A one-dimensional cluster A₃B₂ with contact forces

The real line holds three bosons A of mass 9 and two bosons B of mass 1. H = Σpᵢ²/2mᵢ + Σgᵢⱼδ(xᵢ − xⱼ) over ten pairs (ħ = 1), where g(AA) = −3, g(AB) = −2 and g(BB) = 1. Is A₃B₂ stable, and where is the bottom E of its spectrum?

Decimal bounds, including those on the margin of stability, are rounded outwards (lower ones down, upper ones up). Percentages come from the printed bounds.

A pair of reduced mass μ has the cusp exp(−κ|x|), with κ = −μg: κ(AA) = 3 × 9/2 = 27/2, κ(AB) = 2 × 9/10 = 9/5 and κ(BB) = −1 × 1/2 = −1/2. So A₂ is bound at −½ × 27/2 × 3 = −81/4 and AB is bound at −½ × 9/5 × 2 = −9/5.

Hall–Post: the internal kinetic energy is the sum of the pairs' relative ones with weights (mᵢ + mⱼ)/29, and each weight divides that pair's energy. Dropping the BB repulsion leaves E ≥ −3 × (81/4)/(18/29) − 6 × (9/5)/(10/29) = −25839/200 = −129.1950.

Barta: E is at least the least Hψ/ψ of any positive ψ. The product ψ of the ten cusps cancels every δ, and decays in each gap at the rate a = Σκ of the pairs spanning it. With vᵢ = −∂ᵢ ln ψ/mᵢ, the six orderings up to reflection have
ordering | a | v | Hψ/ψ = −Σ½mv² | probability, rounded to sum to 1
AAABB | 153/5, 171/5, 54/5, 49/10 | −17/5, −2/5, 13/5, 59/10, 49/10 | −2601/50 − 18/25 − 1521/50 − 3481/200 − 2401/200 = −11257/100 | 0.3427
AABAB | 153/5, 171/5, 319/10, 49/10 | −17/5, −2/5, 23/10, 3, 49/10 | −2601/50 − 18/25 − 529/200 − 81/2 − 2401/200 = −10789/100 | 0.1160
AABBA | 153/5, 171/5, 319/10, 153/5 | −17/5, −2/5, 23/10, 13/10, 17/5 | −2601/50 − 18/25 − 529/200 − 169/200 − 2601/50 = −433/4 | 0.0186
ABAAB | 153/5, 319/10, 319/10, 49/10 | −17/5, −13/10, 0, 3, 49/10 | −2601/50 − 169/200 − 81/2 − 2401/200 = −10537/100 | 0.1244
ABABA | 153/5, 319/10, 319/10, 153/5 | −17/5, −13/10, 0, 13/10, 17/5 | −2601/50 − 169/200 − 169/200 − 2601/50 = −10573/100 | 0.0099
BAAAB | 49/10, 319/10, 319/10, 49/10 | −49/10, −3, 0, 3, 49/10 | −2401/200 − 81/2 − 81/2 − 2401/200 = −10501/100 | 0.3884
The least value, in AAABB, proves E ≥ −11257/100 = −112.5700. The probabilities go as 1/Πa, halved for ABABA and BAAAB with no separate mirror image, and averaging with their unrounded values gives E ≤ −108.0469.

The v need not be a gradient. Squaring ∂ᵢ + mᵢvᵢ proves E ≥ −max Σ½mv² whenever the separation speeds of two neighbours, before and after their exchange, add up to at least −2g: 6 for AA, 4 for AB and −2 for BB. The optimum rounds to this, with v reversed and negated in mirror images.
ordering | v | Σ½mv²
AAABB | −3.37, −0.37, 2.63, 5.51, 4.51 | 108.19825
AABAB | −3.4, −0.4, 1.92, 3.04, 4.88 | 108.0776
AABBA | −3.4, −0.4, 2.24, 1.24, 3.4 | 108.0376
ABAAB | −3.44, −1.65, 0.03, 3.03, 4.95 | 108.1818
ABABA | −3.44, −1.36, 0, 1.36, 3.44 | 108.352
BAAAB | −5.21, −3, 0, 3, 5.21 | 108.1441
In AAABB, for instance, AA has 2 × 3 = 6, AB has 2.88 + 1.12 = 4 with AABAB and BB has 2 × (−1) = −2. Hence E ≥ −108.352.

For an upper bound, let the rate in a gap depend freely on the two groups that it separates: a = 30.5 for A–A₂B₂, 5 for B–A₃B, 34 for A₂–AB₂, 32.1 for AB–A₂B and 10.5 for B₂–A₃.
ordering | probability | v | Σ½mv² | contacts Σga
AAABB | 0.3556 | −61/18, −7/18, 47/18, 5.5, 5 | 110.7 | −91.5 − 102 − 21 + 5 = −209.5
AABAB | 0.1163 | −61/18, −7/18, 1.9, 271/90, 5 | 107.5 | −91.5 − 68 − 64.2 − 10 = −233.7
AABBA | 0.0191 | −61/18, −7/18, 1.9, 1.6, 61/18 | 107.1 | −91.5 − 68 + 32.1 − 61 = −188.4
ABAAB | 0.1232 | −61/18, −1.6, 0, 271/90, 5 | 106.3 | −61 − 64.2 − 96.3 − 10 = −231.5
ABABA | 0.0101 | −61/18, −1.6, 0, 1.6, 61/18 | 105.9 | −61 − 64.2 − 64.2 − 61 = −250.4
BAAAB | 0.3757 | −5, −271/90, 0, 271/90, 5 | 106.6 | −10 − 96.3 − 96.3 − 10 = −212.6
The unrounded entries give E ≤ −108.0918, and sums of 3, 8 and 24 such functions, with identical particles told apart and then symmetrized, give −108.0994, −108.1158 and −108.1206 (2.8 s).

Against E ≤ −108.1206, relative gaps are 19% for Hall–Post, 4.1% for Barta and 0.038% for the unrounded v, whose bound is −108.1613 (20 ms). Dropping the BB repulsion lowers that to −110.607. Uncertified, the optimum's multipliers (and the trial state) give probability 0.361 (0.370) to BAAAB, 0.373 (0.362) to AAABB and 0.122 (0.123) to ABAAB, the trial state's three likeliest orderings, while ⟨δ⟩ is 18.40 (18.40) for AA, 4.42 (4.42) for AB and 2.27 (2.33) for BB.

The same bound on the fragments gives thresholds of at least −95.7825 for B + A₃B, −81 for B₂ + A₃, at least −32.1462 for A + A₂B₂, at least −28.7777 for AB + A₂B and at least −23.1459 for A₂ + AB₂. So A₃B₂ is stable, by at least 12.3381, or about 11% of |E|.